Cutting a 10-site piece of the triangular lattice into fragments: lower bounds in the Hubbard model

The sites, with one orbital each, lie on a triangular grid:

 1   2
   3   4   5   6
 7   8       9
      10

The 14 nearest-neighbour bonds are 1–2–3–4–5–6, 7–8, 1–3, 2–4, 3–7, 3–8, 4–8, 5–9, 6–9 and 8–10. The Hamiltonian is H = −t Σ hᵢⱼ + U Σ nᵢ↑nᵢ↓, where hᵢⱼ = Σσ (c†ᵢσ cⱼσ + h.c.) hops along a bond. Here t = −1 and U = 4, so energies are in units of |t|.

We bound E₀, the lowest energy of this finite lattice model with eight electrons, using interacting pieces of at most six sites.

Bounds are rounded outwards (lower ones down, upper ones up, after a tiny safety margin that can shift even round values), unless marked “about”. Gaps and percentages come from the printed numbers.

From above, the best determinant found, with Sᶻ = 1, gives −7.127 and a Lanczos vector of spin 1 over 44,100 determinants gives E₀ ≤ −8.118, with a hopping energy of −10.3. For a lower bound, put xᵢ = nᵢ − 1 and qᵢ = xᵢ²/2. Since Σxᵢ = −2, the on-site terms equal 4Σqᵢ − 4, and any multiple μ(Σxᵢ + 2) can be subtracted. If H is cut into pieces, E₀ is at least the sum of their lowest eigenvalues, each taken over all electron numbers N and spins S (Anderson's bound).

Start with the bonds. Each term is shared equally among those of the 14 pieces that contain it. Here μ = −3, which leaves a constant of 2. Like pieces share a row.

piece | how many | N, S | energy ≥
h₁₂ + 2q₁ + (4/3)q₂ + (3/2)x₁ + x₂ | 3 | 1, 1/2 | −1.421
h₁₃ + 2q₁ + 0.8q₃ + 1.5x₁ + 0.6x₃ | 2 | 2, 0 | −1.517
h₂₃ + (4/3)q₂ + 0.8q₃ + x₂ + 0.6x₃ | 1 | 2, 0 | −1.560
h₂₄ + (4/3)q₂ + q₄ + x₂ + (3/4)x₄ | 2 | 2, 0 | −1.509
h₃₄ + 0.8q₃ + q₄ + 0.6x₃ + 0.75x₄ | 2 | 2, 0 | −1.604
h₄₈ + q₄ + q₈ + (3/4)(x₄ + x₈) | 1 | 2, 0 | −1.562
h₆₉ + 2(q₆ + q₉) + (3/2)(x₆ + x₉) | 1 | 1, 1/2 | −1.501
h₇₈ + 2q₇ + q₈ + (3/2)x₇ + (3/4)x₈ | 1 | 2, 0 | −1.450
h₈,₁₀ + q₈ + 4q₁₀ + (3/4)x₈ + 3x₁₀ | 1 | 1, 1/2 | −1.694

So E₀ ≥ 2 − 3×1.421 − 2×1.517 − 1.560 − 2×1.509 − 2×1.604 − 1.562 − 1.501 − 1.450 − 1.694 = −19.290. The pieces' ground states disagree: ⟨q₁⟩ is 0.193 in {1, 3} but 0.271 in {1, 2} (the symmetry-averaged trial state has 0.149). Moving a little of a term to the piece where it contributes the higher energy raises the sum.

The next table tunes the shares, then adds a free-electron piece that spans the whole graph (its minimum is −Σ|one-electron levels|), and then lets overlapping pieces trade terms Sᵢ·Sⱼ, xᵢxⱼ and longer hops that cancel in the sum. Each entry has its own tuned μ. A piece that lies inside a larger one is dropped.

pieces | how many | sites in each | equal | tuned | free piece | trades | gap/hopping energy | seconds
bonds | 14 | 2 | −19.18 | −18.83 | −11.00 | −11.00 | 28% | 0.8
stars (a site and its neighbours) | 4 | 4–6 | −9.79 | −8.86 | −8.86 | −8.68 | 5.5% | 5.4
connected triples | 22 | 3 | −13.81 | −10.29 | −9.77 | −9.67 | 15% | 5.3
connected sets of four | 33 | 4 | −13.19 | −9.46 | −9.38 | −9.06 | 9.1% | 21

For the stars, the three steps remove 56%, 0% and 11% of the equal shares' gap. Without the free piece, the tuned bonds do worse than simply dropping U, which gives about −12.07.

Here is a whole certificate on the stars, with the shares from the column “tuned” rounded. Here μ = −1.55, which leaves a constant of −0.9. A piece's slack is its mean in the trial state less its bound.

piece | copies | N, S | energy ≥ | slack
h₁₂ + h₁₃ + 0.95h₂₃ + 0.55(h₂₄ + h₃₈) + 0.75h₃₄ + 0.9h₃₇ + 0.3h₄₈ + 0.65h₇₈ + 4q₁ + 3.45q₂ + 3.5q₃ + 0.95q₄ + 3.2q₇ + 0.55q₈ + 1.55x₁ + 1.4x₂ + 1.45x₃ + 0.45x₄ + 1.3x₇ + 0.55x₈ | 1 | 5, 1/2 | −3.537 | 0.232
0.05(h₂₃ + h₃₈) + 0.45h₂₄ + 0.25h₃₄ + 0.65h₄₅ + 0.35h₄₈ + 0.55q₂ + 0.15(q₃ + q₈) + 3.15q₄ + 0.85q₅ + 0.15x₂ + 0.05x₃ + 1.15x₄ + 0.3x₅ | 1 | 5, 1/2 | −1.173 | 0.317
0.1h₃₇ + 0.4h₃₈ + 0.35(h₄₈ + h₇₈) + h₈,₁₀ + 0.35q₃ + 0.05q₄ + 0.8q₇ + 3.3q₈ + 4q₁₀ + 0.05x₃ + 0.25x₇ + x₈ + 1.55x₁₀ | 1 | 4, 0 | −1.364 | 0.114
0.35h₄₅ + h₅₆ + h₅₉ + h₆₉ − 0.15q₄ + 3.15q₅ + 4(q₆ + q₉) − 0.05x₄ + 1.25x₅ + 1.55(x₆ + x₉) | 1 | 3, 1/2 | −1.921 | 0.113

So E₀ ≥ −0.9 − 3.537 − 1.173 − 1.364 − 1.921 = −8.895. The slacks add up to 0.776, which is this certificate's gap up to rounding, and 41% of that lies in the piece on {2, 3, 4, 5, 8}. The best entry in the table of all the cuts gives −8.68 ≤ E₀ ≤ −8.118.